Stark shift of 2,2-dimethyloxirane at 30 kV/cm

Treat 2,2-dimethyloxirane (SMILES CC1(C)CO1) as a rigid rotor with principal axes a, b and c, ignoring nuclear spin. Its calculated dipole (B3LYP/def2-SVPD) is 1.1 D along the a axis and 1.73 D along the c axis. With no angular momentum about the field, a state is a function of the field's direction n = (x, y, z) in the frame (a, b, c). In GHz, with its rounded rotational constants, a coupling of 0.5034 per D·kV/cm and L = −i n×∇ on the unit sphere,

H = 6.5 L_x² + 5.51 L_y² + 3.9 L_z² − 16.6x − 26.1z.

Bound its lowest eigenvalue E, and how well 30 kV/cm orients the dipole. All claims are about this model, not about experiment.

Bounds, including derived ones and any figure marked "at least", are rounded outwards (lower ones down, upper ones up), and the field term's minimum is rounded down. Gaps and percentages come from the printed bounds.

The field term alone gives E ≥ −30.9317. To use the kinetic energy, take Barta's bound E ≥ min Hψ/ψ with ψ = exp(k·n). The linear part of this local energy is (9.41k_x − 16.6)x + (12.01k_z − 26.1)z, when k_y = 0, and the rest is −6.5(n×k)_x² − 5.51(n×k)_y² − 3.9(n×k)_z². Cancelling the linear part, with k ≈ (1.76, 0, 2.17), proves E ≥ −43.2, worse than before. The better choice k = (0.81, 0, 1.13) has

Hψ/ψ ≈ −8.978x − 12.529z − 7.036x² + 10.087xz − 10.859y² − 3.615z².

Add 10.86(x² + y² + z² − 1), which is zero, and complete the squares:

3.824(x + 1.319z − 1.174)² + 0.00136y² + 0.594(z − 0.58)² − 16.329.

Done in exact fractions, this gives E ≥ −16.33.

From above, k = (0.96, 0, 1.3) has |⟨n⟩| = coth 2|k| − 1/(2|k|) = 0.6937240, with |k| = 1.616045, and energy (0.6937240/1.616045)(4.705·0.96² + 6.005·1.3² − 16.6·0.96 − 26.1·1.3). Hence E ≤ −15.188.

For a convergent ladder, keep the spherical harmonics up to J, and within the rest replace the field term by its minimum, about −30.9317. That lowers H and leaves only shell J + 1 coupled; higher shells lie above 3.9(J + 2)(J + 3) − 30.9317. At J = 0 the coupled levels solve E = −16.6²/[3(−21.52 − E)] − 26.1²/[3(−18.92 − E)], the rest of shell 1 lies at −20.53, and the bound is the least of all these.

J | lower | Ritz (upper) | gap/|E| | time
0 | −31 | 0 | 203% | 4 ms
1 | −18.5 | −13.1 | 35% | 4 ms
2 | −15.37 | −15.13 | 1.6% | 4 ms
3 | −15.2735 | −15.2687 | 0.031% | 5 ms
4 | −15.272333 | −15.272286 | 0.00031% | 6 ms
5 | −15.272326 | −15.272324 | 1.3×10⁻⁵% | 7 ms

So the exponentials miss E by 6.9% from below and 0.55% from above, and the ladder passes them at J = 2 and J = 3. Second-order perturbation theory, −(16.6²/9.41 + 26.1²/12.01)/3 = −28.7, is too low by at least 13. Harmonic libration about the field, with quanta 18.46 and 18.86, gives half their sum less 30.9317, or −12.27, too high by at least 3.0. Taken alone, the dipole along a gives [−6.6322, −6.6321] and the dipole along c gives [−11.588, −11.587]; their sum is too low by at least 2.9.

E is concave in the field, and its slope against the relative field is −√(16.6² + 26.1²)⟨cos⟩, for the angle between dipole and field. At 29.7 and 30.3 kV/cm it is at least −15.05754 and −15.48761, against at most −15.27232 midway. So (−15.05754 + 15.27232)/0.01 ≤ √(16.6² + 26.1²)⟨cos⟩ ≤ (−15.27232 + 15.48761)/0.01, and for 2,2-dimethyloxirane ⟨cos⟩ lies in [0.6943, 0.6961]. The last Ritz state has ⟨n⟩ = (0.411, 0, 0.563), uncertified, for a dipole along (0.537, 0, 0.844). The next eigenvalue of this H, 9.41 above E without a field, lies in [2.612913, 2.612917] by the last row's matrices, which is 17.8852 to 17.8853 above it.

Gaps and ratios use the printed bounds unless stated. Intermediate decimals and uncertified values are each rounded from full precision. The comparisons with E use the table's best bounds, which are tighter than the worked exponentials'.